A Peierls distortion of the spinless t–V model on the comb at n = 1/4

Spinless fermions move on an infinite one-dimensional lattice with sites A, B, C and D in each cell. Each cell's bonds, with the far end's cell offset in brackets, are of two types:
  α (backbone): A–C, C–A(1), with t = 1, V = −0.5
  β (teeth): A–B, C–D, with t = 0.5, V = −0.25
Coordination numbers are 3 for A and C, and 1 for B and D.

  H = Σ_bonds [−t T_ij + V n_i n_j],

with T_ij = c†_i c_j + h.c. and n_i = c†_i c_i. There are n = 1/4 fermions per site, or 1 per cell, and e is the ground-state energy per site. A static distortion multiplies t by 1 + u on A–C, and by 1 − u on C–A(1), at an elastic cost Ku² per site, with |u| ≤ 1. For which K does the minimum of Φ = e(u) + Ku² provably lie at u ≠ 0, and where?

Bounds on e, Φ and |u| are rounded outwards (lower ones down, upper ones up), and the limits on K down; a tiny safety margin can shift even round values. Gaps come from the printed numbers.

Lower bounds come from Anderson's argument. In a symmetry-averaged state equivalent terms have equal means, so one cell of H − μ Σ n_i has the same mean as any cluster operator h with the same total coefficient for each type of term. That mean is at least the lowest level of h over all particle numbers. The equivalent sites are A ~ C and B ~ D. At u ≠ 0 only the symmetries that keep the distortion count, so some types split. The coefficients are optimized on the sites A0 C0 D0 A1 B1 C1, and then on A0 B0 C0 D0 A1 B1 C1 D1 A2 B2 C2 D2 A3, in 3 s a point. Sites are named by position, so B1 is site B of cell 1. Upper bounds are from matrix-product states of bond dimension up to 56. The gap between the two is given relative to the energy 0.3739 that the undistorted trial state gains over uncorrelated sites, filled at random. At u = 0 these have energy −0.0234.

At u = 0, with sites numbered from 1 as listed, the coefficients on six sites, at μ = −1.04, round to
  h = −1.05(T_12 + T_46)/2 − 0.95 T_24 − (T_23 + T_45)/2 − 0.67(n_1 n_2 + n_4 n_6)/2 − 0.33 n_2 n_4 − 0.5(n_2 n_3 + n_4 n_5)/2 + 0.65(n_1 + n_6)/2 + 1.43(n_2 + n_4)/2 + 2.08(n_3 + n_5)/2.
With 0, 1, 2, … fermions the lowest levels are about 0.00, −0.661, −0.658, −0.34, 0.30, 1.28, 2.66. The proved minimum gives e ≥ [−0.6614 − 1.04]/4 ≥ −0.4254. A separate certificate, not shown, has less rounded coefficients, and its own minimum over all particle numbers gives −0.4247.

At u = 0.5, the coefficients on six sites, at μ = −1.55, round to
  h = −1.5(T_12 + T_46)/2 − 0.5 T_24 − (T_23 + T_45)/2 − 0.5(n_1 n_2 + n_4 n_6)/2 − 0.5 n_2 n_4 − 0.5(n_2 n_3 + n_4 n_5)/2 + 1.16(n_1 + n_6)/2 + 1.94(n_2 + n_4)/2 + 3.1(n_3 + n_5)/2.
The levels are about 0.00, −0.302, −0.300, 0.54, 1.57, 3.06, 4.70. The proved minimum gives e ≥ [−0.3025 − 1.55]/4 ≥ −0.4632. A separate certificate with less rounded coefficients gives −0.4625.

The table's other lower bounds, including all those on 13 sites, come from separate certificates that are not shown. Unless stated otherwise, what follows uses the better lower bound in each row.
u | lower bound, 6 sites | lower bound, 13 sites | upper bound | gap
0 | −0.4247 | −0.4046 | −0.3973 | 2.0%
0.1 | −0.4265 | −0.4066 | – | –
0.2 | −0.4313 | −0.4129 | −0.4085 | 1.2%
0.3 | −0.4390 | −0.4230 | −0.4202 | 0.75%
0.4 | −0.4495 | −0.4364 | −0.4348 | 0.43%
0.5 | −0.4625 | −0.4525 | −0.4517 | 0.21%
0.6 | −0.4779 | −0.4709 | −0.4704 | 0.13%
0.8 | −0.5149 | −0.5123 | −0.5122 | 0.027%
1 | −0.5596 | −0.5584 | – | –

The lattice distorts if some trial state has Φ below the lower bound at u = 0:
  u = 0.2: (−0.4046 + 0.4085)/0.2² proves it for K < 0.097
  u = 0.3: (−0.4046 + 0.4202)/0.3² proves it for K < 0.173
  u = 0.4: (−0.4046 + 0.4348)/0.4² proves it for K < 0.188
  u = 0.5: (−0.4046 + 0.4517)/0.5² proves it for K < 0.188
  u = 0.6: (−0.4046 + 0.4704)/0.6² proves it for K < 0.182
  u = 0.8: (−0.4046 + 0.5122)/0.8² proves it for K < 0.168
So u ≠ 0 for every K < 0.188. The bound from six sites would reach K < 0.136. If the trial energy at u = 0 were exact, the limit would be 0.280.

A symmetry reverses u, and e is concave in u since H is linear in it. So between grid points e lies above the chords of the lower bounds. At K = 0.15 the best trial state has Φ ≤ −0.4704 + 0.15 × 0.6² ≤ −0.4164.
range of u | slope of the chord | Φ is at least | verdict
0 to 0.1 | −0.02 | −0.4053 | excluded
0.1 to 0.2 | −0.063 | −0.4069 | excluded
0.2 to 0.3 | −0.101 | −0.4095 | excluded
0.3 to 0.4 | −0.134 | −0.4124 | excluded
0.4 to 0.5 | −0.161 | −0.4150 | excluded
0.5 to 0.6 | −0.184 | −0.4169 | possible
0.6 to 0.8 | −0.207 | −0.4182 | possible
0.8 to 1 | −0.2305 | −0.4163 | excluded
Solving for the crossings, and rounding outwards, leaves 0.55 ≤ |u| ≤ 0.8.

At K = 0.1, u = 0.8 gives Φ ≤ −0.4482, which leaves 0.79 ≤ |u| ≤ 1. At K = 0.3, u = 0 gives Φ ≤ −0.3973, which leaves |u| ≤ 0.29. At K = 0.9, u = 0 gives Φ ≤ −0.3973, which leaves |u| ≤ 0.11.